A sum of squares for an Ising–XXZ model on a triangle with three tails

Each site has a spin ½ with Pauli matrices X, Y, Z, and a string is a product of these. Enclose the lowest eigenvalue E₀ of
  (a) H = 3Z₁Z₂ − 2Z₁Z₃ − 2Z₁Z₄ − 2Z₂Z₃ − 2Z₂Z₅ + 3Z₃Z₆ + 4X₁X₂ + 4Y₁Y₂ + 2X₃X₆ + 2Y₃Y₆
  (b) H = −Z₁Z₂ − Z₁Z₃ − 3Z₁Z₄ − Z₂Z₃ − 3Z₂Z₅ − 3Z₃Z₆ + 4X₂X₅ + 4Y₂Y₅ + 4X₁X₃ + 4Y₁Y₃

Bounds are rounded outwards (lower ones down, upper ones up). Unless stated otherwise, percentages come from the rounded numbers as printed.

(a) Giving each term its own lowest eigenvalue, E₀ ≥ −26. The aim is to write the energy as a constant plus squares A†A, whose means cannot be negative. H is unchanged by the site permutation (1 2)(4 5). Average the ground state over the group that this generates, and write ≃ between operators that then have equal means. Then H ≃ 3Z₁Z₂ − 4Z₁Z₃ − 4Z₁Z₄ + 3Z₃Z₆ + 4X₁X₂ + 4Y₁Y₂ + 2X₃X₆ + 2Y₃Y₆. In A†A, two strings with real coefficients leave a cross term only if they commute, and a relative factor i reverses that. Take
  A₁ = 1 + Z₁Z₂ − 3Z₁Z₃ − 3Z₂Z₃
    A₁² = 20 + 20Z₁Z₂ − 12Z₁Z₃ − 12Z₂Z₃ ≃ 20 + 20Z₁Z₂ − 24Z₁Z₃
  A₂ = 4 − 4Z₁Z₂ + 9X₁X₂ + 4iY₁X₂Z₄
    A₂†A₂ = 129 − 32Z₁Z₂ + 72X₁X₂ + 72Y₁Y₂ − 72Z₁Z₄
Let W = 3A₁² + A₂†A₂, and compare it with the energy term by term:
operator | coefficient in W | in 18H
Z₁Z₂ | 3·20 − 32 = 28 | 54
Z₁Z₃ | 3·(−24) = −72 | −72
Z₁Z₄ | −72 | −72
Z₃Z₆ | 0 | 54
X₁X₂ | 72 | 72
Y₁Y₂ | 72 | 72
X₃X₆ | 0 | 36
Y₃Y₆ | 0 | 36
1 | 3·20 + 129 = 189 | 0
So 18H ≃ W − 189 + 26Z₁Z₂ + 54Z₃Z₆ + 36X₃X₆ + 36Y₃Y₆. As ⟨W⟩ ≥ 0 and no string's mean exceeds 1 in size, E₀ ≥ (−189 − 26 − 54 − 36 − 36)/18 = −341/18 ≥ −18.9445.

For an upper bound, take these blocks side by side (unnormalized, with Z = 1 on ↑):
  3|↑↓↓⟩ − 2|↓↑↓⟩ on sites 1, 2 and 5, with ⟨Z₁⟩ = ⟨Z₂Z₅⟩ = 5/13, ⟨Z₂⟩ = −5/13, ⟨X₁X₂⟩ = ⟨Y₁Y₂⟩ = −12/13, ⟨Z₁Z₂⟩ = −1
  |↑↓⟩ − |↓↑⟩ on sites 3 and 6, with ⟨Z₃⟩ = 0, ⟨X₃X₆⟩ = ⟨Y₃Y₆⟩ = ⟨Z₃Z₆⟩ = −1
  |↑⟩ on site 4, with ⟨Z₄⟩ = 1
A term's mean is the product of its parts' means in the blocks. This gives ⟨H⟩ = 3·(−1) − 2·(5/13) − 2·(5/13) + 3·(−1) + 4·(−12/13) + 4·(−12/13) + 2·(−1) + 2·(−1) = −246/13 ≤ −18.9230.

Hence −18.9445 ≤ E₀ ≤ −18.9230, a gap of 0.11% of the trial energy's depth below the spectrum's mean (at 0). Numerically (uncertified) E₀ ≈ −18.9443, so the upper bound has over 99% of the slack. Of the unrounded lower bound's slack in the ground state, in shares rounded to add up, the squares in turn hold 0%, 100%, and the leftover terms 0%.

(b) Term by term, E₀ ≥ −28. H is unchanged by the site permutation (1 3)(4 6). Average the ground state over the group that this generates, and write ≃ between operators that then have equal means. Then H ≃ −2Z₁Z₂ − Z₁Z₃ − 6Z₁Z₄ − 3Z₂Z₅ + 4X₂X₅ + 4Y₂Y₅ + 4X₁X₃ + 4Y₁Y₃. Take
  A₁ = 4 − 7Z₁Z₂ + 2Z₁Z₃ + 3Y₂Y₅ − 6iZ₁Y₂X₅ + 4iZ₁X₂Y₅ + 3Z₁Z₅
    A₁†A₁ = 139 − 32Z₁Z₂ + 16Z₁Z₃ + 116Y₂Y₅ − 12Z₁Z₅ − 28Z₂Z₃ + 108X₂X₅ − 90Z₂Z₅ + 12Z₁Y₂Z₃Y₅ + 12Z₃Z₅ ≃ 139 − 60Z₁Z₂ + 16Z₁Z₃ + 116Y₂Y₅ + 108X₂X₅ − 90Z₂Z₅ + 12Z₁Y₂Z₃Y₅
  A₂ = 2Y₁ + 5Y₃ − 2iX₁Z₃ − 3iX₃Z₆
    A₂†A₂ = 42 + 20Y₁Y₃ − 8Z₁Z₃ + 20X₁X₃ − 30Z₃Z₆ ≃ 42 + 20Y₁Y₃ − 8Z₁Z₃ + 20X₁X₃ − 30Z₁Z₄
Let W = A₁†A₁ + 6A₂†A₂:
operator | in W | in 30H
Z₁Z₂ | −60 | −60
Z₁Z₃ | 16 + 6·(−8) = −32 | −30
Z₁Z₄ | 6·(−30) = −180 | −180
Z₂Z₅ | −90 | −90
X₂X₅ | 108 | 120
Y₂Y₅ | 116 | 120
X₁X₃ | 6·20 = 120 | 120
Y₁Y₃ | 6·20 = 120 | 120
Z₁Y₂Z₃Y₅ | 12 | 0
1 | 139 + 6·42 = 391 | 0
So 30H ≃ W − 391 + 2Z₁Z₃ + 12X₂X₅ + 4Y₂Y₅ − 12Z₁Y₂Z₃Y₅. Thus E₀ ≥ (−391 − 2 − 12 − 4 − 12)/30 = −421/30 ≥ −14.0334.

For an upper bound, take these blocks side by side:
  2|↑↓↓⟩ − |↓↑↓⟩ on sites 1, 3 and 6, with ⟨Z₁⟩ = ⟨Z₃Z₆⟩ = 3/5, ⟨Z₃⟩ = −3/5, ⟨X₁X₃⟩ = ⟨Y₁Y₃⟩ = −4/5, ⟨Z₁Z₃⟩ = −1
  |↑↓⟩ − |↓↑⟩ on sites 2 and 5, with ⟨Z₂⟩ = 0, ⟨X₂X₅⟩ = ⟨Y₂Y₅⟩ = ⟨Z₂Z₅⟩ = −1
  |↑⟩ on site 4, with ⟨Z₄⟩ = 1
This gives ⟨H⟩ = 1 − 3·(3/5) − 3·(−1) − 3·(3/5) + 4·(−1) + 4·(−1) + 4·(−4/5) + 4·(−4/5) = −14.

Hence −14.0334 ≤ E₀ ≤ −14, a gap of 0.24% of the trial energy's depth below the spectrum's mean (at 0). Numerically E₀ ≈ −14.0000, so the lower bound has all of the slack. The squares hold 100%, 0%, and the leftover terms 0%.